At which order in the interaction does each density-matrix bound fail? 1H-1,2,3-triazole (C₂H₃N₃) with C1–H1 at 1.6 Å, (8e, 7o)

The model geometry is planar Cs, with these bond lengths in Å: C1–C2 1.37; C1–N3 1.35; C2–N1 1.35; N1–N2 1.33; N2–N3 1.27; C1–H1 1.07; C2–H2 1.07; N1–H3 1.01. Angles: N1–C2–C1 104°, N3–C1–C2 108°, H2–C2–C1 133°, H1–C1–C2 130°, H3–N1–C2 129°. From there C1–H1 is set to 1.6 Å, the pieces moving rigidly. H is the Coulomb Hamiltonian of 8 electrons in the 7 active orbitals of a ¹A′ CASSCF/6-31G solution, with 14 inner orbitals (14 a′) kept full. The orbitals listed are the canonical Hartree–Fock orbitals of this H. This finite model is defined by its integrals in double precision, and its lower bounds say nothing about the continuum.

Orbitals (Cs labels; main atomic weights):
1 (a″): π(C–N, N–N); N1 2p 38%, N2 2p 26%, N3 2p 15%
2 (a′): σ(C1–H1); H1 1s 46%, C1 2p 38%
3 (a″): π(C–N, N–N); N3 2p 41%, N1 2p 37%
4 (a″): π(C1–C2); C1 2p 36%, C2 2p 35%
5 (a″): π*(C–N, N–N); N2 2p 33%, C2 2p 28%, N1 2p 21%
6 (a′): σ*(C1–H1); H1 1s 54%, C1 2p 28%
7 (a″): π*(C–C, N–N, C–N); C1 2p 43%, N3 2p 30%

The determinant Φ with occupations |2222000⟩ lies at −240.5400 hartree. E is H's lowest singlet eigenvalue, in millihartree (mEh) from there, and −E will be called the correlation energy. Now let F be Φ's Fock operator and H(λ) = F + λ(H − F), with integrals again in double precision. E(λ) is its lowest singlet eigenvalue minus ⟨Φ|H(λ)|Φ⟩. How do the lower bounds on E(λ)/λ² depend on λ?

Energy bounds are rounded outwards (lower ones down, upper ones up). The gaps and percentages that follow come from the printed numbers.

⟨H⟩ is linear in the one- and two-electron density matrices (the moments), so its minimum under conditions that every state obeys is a lower bound, here certified in interval arithmetic. The minimizing moments are called the optimum. With annihilators a, occupations n = a†a and their total N, ⟨B†B⟩ ≥ 0 for any linear combination B of monomials aa (D), a†a† (Q) or a†a (G). For aaa (T1) or a†aa (T2), the three-electron terms cancel in ⟨B†B + BB†⟩ ≥ 0. The moments are spin-invariant, and obey the sum rules ⟨X(N − 8)⟩ = ⟨XS_z⟩ = 0 for X = 1 or a†a.

The orbital energies are −664, −520, −438, −376, 184, 237, 275 mEh. As λ → 0, E/λ² tends to the MP2 energy. In it, moving electrons i,j → a,b gives −c(x² + y² − xy)/Δ, with the repulsion integrals x = (i,a|j,b) and y = (i,b|j,a), the rise Δ in orbital energies, and c = 1, 2 or 4 orderings of the indices. The largest terms are:
2,2 → 6,6: (2,6|2,6) = 172, so −172²/1514 = −19.5
4,4 → 5,5: (4,5|4,5) = 88, so −88²/1120 = −6.9
3,4 → 5,7: (3,5|4,7) = 34 and (3,7|4,5) = −13, so −4×(34² + 13² + 34×13)/1273 = −5.6
3,3 → 5,5: (3,5|3,5) = 83, so −83²/1244 = −5.5
4,4 → 7,7: (4,7|4,7) = 83, so −83²/1302 = −5.3
2,4 → 6,7: (2,6|4,7) = −40 and (2,7|4,6) = −13, so −4×(40² + 13² − 40×13)/1408 = −3.5
3,3 → 7,7: (3,7|3,7) = 71, so −71²/1426 = −3.5
From unrounded integrals, all terms add up to −64.32 (uncertified).

Bounds on E/λ², from above by the numerically exact full-CI state Ψ, with each gap as a share of that correlation energy. Pauli caps each spin orbital at one electron, and – was not solved. At λ = 2, the lowest state is no longer one that resembles Φ.
λ | weight of Φ | upper | D+Pauli | DQ | DG | DQG | DQG+T1 | DQG+T1+T2
1/32 | 0.99995 | −65.074 | −63714 (97810%) | −217.0 (233%) | −77.26 (19%) | −69.09 (6.2%) | −65.895 (1.3%) | –
1/16 | 0.99981 | −65.847 | −32092 (48637%) | −217.7 (231%) | −78.25 (19%) | −69.91 (6.2%) | −66.660 (1.2%) | –
1/8 | 0.9992 | −67.4565 | −16282 (24037%) | −219.2 (225%) | −80.31 (19%) | −71.63 (6.2%) | −68.265 (1.2%) | −67.4571 (0.00089%)
1/4 | 0.9965 | −70.9569 | −8387 (11720%) | −222.6 (214%) | −84.86 (20%) | −75.46 (6.3%) | −71.809 (1.2%) | −70.9607 (0.0054%)
1/2 | 0.9824 | −79.3448 | −4463 (5525%) | −231.3 (192%) | −96.16 (21%) | −84.94 (7.1%) | −80.536 (1.5%) | −79.3754 (0.039%)
1 | 0.879 | −105.138 | −2557 (2332%) | −301.3 (187%) | −133.1 (27%) | −115.08 (9.5%) | −108.15 (2.9%) | −105.464 (0.31%)
2 | 0.001 | −244.4237 | −1629 (566%) | −671 (175%) | −280.6 (15%) | −247.36 (1.2%) | −244.735 (0.13%) | −244.5249 (0.041%)
−1/2 | 0.9916 | −54.4854 | −6649 (12103%) | −222.8 (309%) | −64.41 (18%) | −58.82 (8.0%) | −55.681 (2.2%) | −54.4956 (0.019%)
−1 | 0.974 | −47.5371 | −3745 (7778%) | −278 (485%) | −57.21 (20%) | −52.88 (11%) | −49.233 (3.6%) | −47.5904 (0.11%)
seconds at λ = 1 | – | – | 0.06 | 0.08 | 0.1 | 0.1 | 0.3 | 1.5

If a gap in E goes as λᵖ, then doubling λ multiplies the gap in E/λ² by 2ᵖ⁻².
conditions | λ | p
D+Pauli | 1/32 to 1/16 | 2 + log₂(32026.153/63648.926) = 1.0
DQ | 1/32 to 1/16 | 2 + log₂(151.853/151.926) = 2.0
DG | 1/32 to 1/16 | 2 + log₂(12.403/12.186) = 2.0
DQG | 1/32 to 1/16 | 2 + log₂(4.063/4.016) = 2.0
DQG+T1 | 1/32 to 1/16 | 2 + log₂(0.813/0.821) = 2.0
DQG+T1+T2 | 1/4 to 1/2 | 2 + log₂(0.0306/0.0038) = 5.0
To judge by these couplings: D+Pauli fails already at first order; DQ, DG, DQG and DQG+T1 get the second-order (MP2) term wrong; DQG+T1+T2 has an error that falls much faster than λ².

An eigenvalue is the least value of a condition's mean square over B with coefficients of norm 1. These are uncertified, like the moments below (– if above −10⁻⁵).
λ | 1/8 | 1/4 | 1/2 | 1 | 2 | −1/2 | −1
G at the DQ optimum | −0.014 | −0.055 | −0.21 | −1.2 | −2.0 | −0.15 | −0.60
T1 at the DQG optimum | −0.00009 | −0.00038 | −0.0017 | −0.0098 | −0.20 | −0.00075 | −0.0031
T2 at the DQG optimum | −0.00019 | −0.00085 | −0.0035 | −0.017 | −0.25 | −0.0014 | −0.0044

At λ = 1/4, the DQ optimum violates G, for example on orbitals 3 [π(C–N, N–N)] and 4 [π(C1–C2)]. Take B₁ = a†₄↓a₃↓ and B₂ = a†₃↑a₄↑.
rounded mean of | Ψ | DQ
B₁†B₁ = n₃↓(1−n₄↓) = n₃↓ − n₃↓n₄↓ | 0.001 | 0.000
B₂†B₂ = (1−n₃↑)n₄↑ = n₄↑ − n₃↑n₄↑ | 0.001 | −0.001
B₁†B₂ = a†₃↓a₄↓a†₃↑a₄↑ = a†₃↑a†₃↓a₄↓a₄↑ | 0.001 | 0.004
The last column's −0.001 for B₂ is already impossible, and the cross term makes it worse. For B = B₁ − B₂, ⟨B†B⟩ = 0.000 − 0.001 − 2×0.004 = −0.009, against 0.000 in Ψ.

At λ = 1/4, the DQG optimum violates T1, for example on orbitals 2 [σ(C1–H1)], 3 [π(C–N, N–N)] and 6 [σ*(C1–H1)]. Take B₁ = a₆↑a₃↓a₂↑ and B₂ = a₆↓a₃↑a₂↑ (braces are anticommutators).
rounded mean of | Ψ | DQG
{B₁†, B₁} = n₂↑n₃↓n₆↑ + (1−n₂↑)(1−n₃↓)(1−n₆↑) = 1 − n₂↑ − n₃↓ − n₆↑ + n₂↑n₃↓ + n₂↑n₆↑ + n₃↓n₆↑ | 0.00002 | −0.00001
{B₂†, B₂} = n₂↑n₃↑n₆↓ + (1−n₂↑)(1−n₃↑)(1−n₆↓) | 0.00011 | −0.00002
{B₁†, B₂} = [n₂↑ + (1−n₂↑)]a†₃↓a†₆↑a₆↓a₃↑ = a†₃↓a†₆↑a₆↓a₃↑ | 0.00001 | 0.00017
The last column's −0.00002 for B₂ is already impossible, and the cross term makes it worse. For B = B₁ − B₂, ⟨B†B + BB†⟩ = −0.00001 − 0.00002 − 2×0.00017 = −0.00037, against 0.00011 in Ψ.

At λ = 2, the DQ optimum violates G, for example on orbitals 1 [π(C–N, N–N)], 2 [σ(C1–H1)], 3 [π(C–N, N–N)] and 6 [σ*(C1–H1)]. Take B₁ = a†₁↑a₂↑ and B₂ = a†₃↓a₆↓.
rounded mean of | Ψ | DQ
B₁†B₁ = (1−n₁↑)n₂↑ = n₂↑ − n₁↑n₂↑ | 0.090 | −0.145
B₂†B₂ = (1−n₃↓)n₆↓ = n₆↓ − n₃↓n₆↓ | 0.239 | −0.210
B₁†B₂ = a†₂↑a₁↑a†₃↓a₆↓ = a†₂↑a†₃↓a₆↓a₁↑ | 0.017 | −0.609
The last column's −0.210 for B₂ is already impossible, and the cross term makes it worse. For B = B₁ + B₂, ⟨B†B⟩ = −0.145 − 0.210 − 2×0.609 = −1.573, against 0.363 in Ψ.

At λ = 2, the DQG optimum violates T1, for example on orbitals 5 [π*(C–N, N–N)] and 7 [π*(C–C, N–N, C–N)]. For B = a₇↑a₅↓a₅↑, {B†, B} = n₅↑n₅↓n₇↑ + (1−n₅↑)(1−n₅↓)(1−n₇↑) = 1 − n₅↑ − n₅↓ − n₇↑ + n₅↑n₅↓ + n₅↑n₇↑ + n₅↓n₇↑ has the mean 0.035 in Ψ, but −0.039 in that optimum.

At λ = −1, the DG optimum violates Q, for example on orbitals 3 [π(C–N, N–N)], 4 [π(C1–C2)], 5 [π*(C–N, N–N)] and 7 [π*(C–C, N–N, C–N)]. Take B₁ = a†₇↑a†₇↓, B₂ = a†₅↑a†₅↓, B₃ = a†₄↑a†₄↓ and B₄ = a†₃↑a†₃↓.
rounded mean of | Ψ | DG
B₁†B₁ = (1−n₇↑)(1−n₇↓) = 1 − n₇↑ − n₇↓ + n₇↑n₇↓ | 0.9884 | 0.9872
B₂†B₂ = (1−n₅↑)(1−n₅↓) = 1 − n₅↑ − n₅↓ + n₅↑n₅↓ | 0.9877 | 0.9865
B₃†B₃ = (1−n₄↑)(1−n₄↓) = 1 − n₄↑ − n₄↓ + n₄↑n₄↓ | 0.0061 | 0.0055
B₄†B₄ = (1−n₃↑)(1−n₃↓) = 1 − n₃↑ − n₃↓ + n₃↑n₃↓ | 0.0047 | 0.0048
B₁†B₂ = a₇↓a₇↑a†₅↑a†₅↓ = a†₅↑a†₅↓a₇↓a₇↑ | 0.0056 | 0.0067
B₁†B₃ = a₇↓a₇↑a†₄↑a†₄↓ = a†₄↑a†₄↓a₇↓a₇↑ | 0.0520 | 0.0583
B₁†B₄ = a₇↓a₇↑a†₃↑a†₃↓ = a†₃↑a†₃↓a₇↓a₇↑ | 0.0394 | 0.0516
B₂†B₃ = a₅↓a₅↑a†₄↑a†₄↓ = a†₄↑a†₄↓a₅↓a₅↑ | 0.0567 | 0.0644
B₂†B₄ = a₅↓a₅↑a†₃↑a†₃↓ = a†₃↑a†₃↓a₅↓a₅↑ | 0.0537 | 0.0602
B₃†B₄ = a₄↓a₄↑a†₃↑a†₃↓ = a†₃↑a†₃↓a₄↓a₄↑ | 0.0050 | 0.0018
For B = B₁ + B₂ − 6B₃ − 6B₄, the last column gives ⟨B†B⟩ = 0.9872 + 0.9865 + 36×0.0055 + 36×0.0048 + 2×0.0067 − 12×0.0583 − 12×0.0516 − 12×0.0644 − 12×0.0602 + 72×0.0018 = −0.3265, against 0.3145 in Ψ.

The DQ gap is 7.0 times the DG gap with repulsion (λ = 1), and 24 times it with attraction (λ = −1).